Borromean windows of AABC and its parts, in barrier-ringed wells

Particles move in the three-dimensional continuum at zero total momentum, with H = Σkᵢpᵢ² + gΣxᵢⱼ v(rᵢⱼ), p = −i∇ and v(r) = −exp(−r²) + 0.3 exp(−(r/2)²). Here k = ħ²/2m is 1/3 for A, 1 for B and 1/3 for C, and x is 0.5 for AA, 1 for AB, 0.42 for AC and 0.8 for BC. Like particles are bosons. For AAB, AAC, ABC and AABC, numbered as written, bound the critical g above which H has negative spectrum. Which can be bound while none of their parts is?

Bounds are rounded outwards (lower ones down, upper ones up), which can only narrow a proved window. The table's ratios come from the printed bounds, and are also rounded outwards.

Counting nodes at zero energy shows that p² + gv first binds at g₀ ∈ [8.9724, 8.9725]. So a pair binds at g₀(kᵢ + kⱼ)/x, which is in [11.963, 11.964] for AA, [11.963, 11.964] for AB, [14.241, 14.243] for AC and [14.954, 14.955] for BC.
If the kinetic energy T is at least Σaᵢⱼpᵢⱼ², with each pᵢⱼ conjugate to rᵢⱼ, then H ≥ 0 for g ≤ g₀ min(a/x). The naive shares (kᵢ + kⱼ)/(number of bodies − 1) drop each pair's overall motion, and Hall and Post's (kᵢ + kⱼ)(mᵢ + mⱼ)/Σm do not. Better still, take a simplex with squared edges Dᵢⱼ, put (Dⱼₗ − Dᵢₗ)/2Dᵢⱼ of each spectator's pₗ into pᵢⱼ, match T whenever pᵢ = −pⱼ and the rest vanish, and tune D until a is nearly proportional to x. Shares and their equations are exact rationals, used unrounded, and decimals of a/x are rounded down. In the other direction, a trial state has negative energy above g = ⟨T⟩/⟨−Σxv⟩.

AAB. For AA and AB, the naive a/x = (2/3, 2/3) gives 5.981, and Hall and Post's (8/7, 16/21) gives 6.836. Edges D₁₂ = 8 and D₁₃ = 11 give p₁₂ = (p₁ − p₂)/2 and p₁₃ = (p₁ − p₃)/2 + (3/22)p₂. Matching needs
a₁₂ + (32/121) a₁₃ = 2/3
(1/4) a₁₂ + (170/121) a₁₃ = 4/3
so T = (106/243) p₁₂² + (847/972) (p₁₃² + p₂₃²). Now a/x ≥ (0.8724, 0.8713), and nothing binds up to 7.817.

AAC. For AA and AC, the naive a/x = (2/3, 0.7936) gives 5.981, and Hall and Post's (8/9, 1.058) gives 7.975. Edges D₁₂ = 18 and D₁₃ = 20 give p₁₂ = (p₁ − p₂)/2 and p₁₃ = (p₁ − p₃)/2 + (1/20)p₂. Matching needs
a₁₂ + 0.405 a₁₃ ≈ 0.6667
(1/4) a₁₂ + 1.3025 a₁₃ ≈ 0.6667
so T ≈ 0.4981 p₁₂² + 0.4162 (p₁₃² + p₂₃²). Now a/x ≥ (0.9961, 0.9910), and nothing binds up to 8.891.

ABC. For AB, AC and BC, the naive a/x = (2/3, 0.7936, 5/6) gives 5.981, and Hall and Post's (16/21, 1.360, 20/21) gives 6.836. Edges D₁₂ = 57, D₁₃ = 46 and D₂₃ = 63 give p₁₂ = (p₁ − p₂)/2 + (17/114)p₃, p₁₃ = (p₁ − p₃)/2 + (3/46)p₂ and p₂₃ = (p₂ − p₃)/2 − (11/126)p₁. Matching needs
a₁₂ + 0.1890 a₁₃ + 0.3449 a₂₃ ≈ 1.333
0.1231 a₁₂ + a₁₃ + 0.1703 a₂₃ ≈ 0.6667
0.4214 a₁₂ + 0.3195 a₁₃ + a₂₃ ≈ 1.333
so T ≈ 0.9840 p₁₂² + 0.4114 p₁₃² + 0.7873 p₂₃². Now a/x ≥ (0.9840, 0.9796, 0.9840), and nothing binds up to 8.789.

AABC. For AA, AB, AC and BC, the naive a/x = (4/9, 4/9, 0.5291, 5/9) gives 3.987, and Hall and Post's (4/5, 8/15, 20/21, 2/3) gives 4.785. Edges D₁₂ = 47, D₁₃ = 64, D₁₄ = 52 and D₃₄ = 70 give p₁₂ = (p₁ − p₂)/2, p₁₃ = (p₁ − p₃)/2 + (17/128)p₂ + (9/64)p₄, p₁₄ = (p₁ − p₄)/2 + (5/104)p₂ + (3/52)p₃ and p₃₄ = (p₃ − p₄)/2 − (3/35)(p₁ + p₂). Matching needs
a₁₂ + 0.2697 a₁₃ + 0.4085 a₁₄ ≈ 0.6667
(1/4) a₁₂ + 1.4005 a₁₃ + 0.1957 a₁₄ + 0.3431 a₃₄ ≈ 1.333
(1/4) a₁₂ + 0.1292 a₁₃ + 1.3004 a₁₄ + 0.1716 a₃₄ ≈ 0.6667
0.8208 a₁₃ + 0.6220 a₁₄ + a₃₄ ≈ 1.333
so T ≈ 0.3531 p₁₂² + 0.7087 (p₁₃² + p₂₃²) + 0.2998 (p₁₄² + p₂₄²) + 0.5652 p₃₄². Now a/x ≥ (0.7062, 0.7086, 0.7137, 0.7064), and nothing binds up to 6.336.

Sums of correlated Gaussians (their number and time in brackets) give upper bounds. The last column is the critical g relative to the g at which one of the cluster's pairs first binds, so it is at most 1.
cluster | critical g ≥ | ≤, small basis | ≤, large basis | ratio
AAB | 7.817 | 8.234 (8, 0.2 s) | 8.233 (32, 1.2 s) | [0.653, 0.689]
AAC | 8.891 | 9.354 (8, 0.1 s) | 9.353 (32, 1.2 s) | [0.743, 0.782]
ABC | 8.789 | 9.278 (8, 0.1 s) | 9.274 (32, 0.8 s) | [0.734, 0.776]
AABC | 6.336 | 6.792 (10, 0.3 s) | 6.790 (48, 5.3 s) | [0.529, 0.568]
AAB is bound with no bound part for 8.233 < g ≤ 11.963. AAC is bound with no bound part for 9.353 < g ≤ 11.963. ABC is bound with no bound part for 9.274 < g ≤ 11.963. AABC is bound with no bound part for 6.790 < g ≤ 7.817.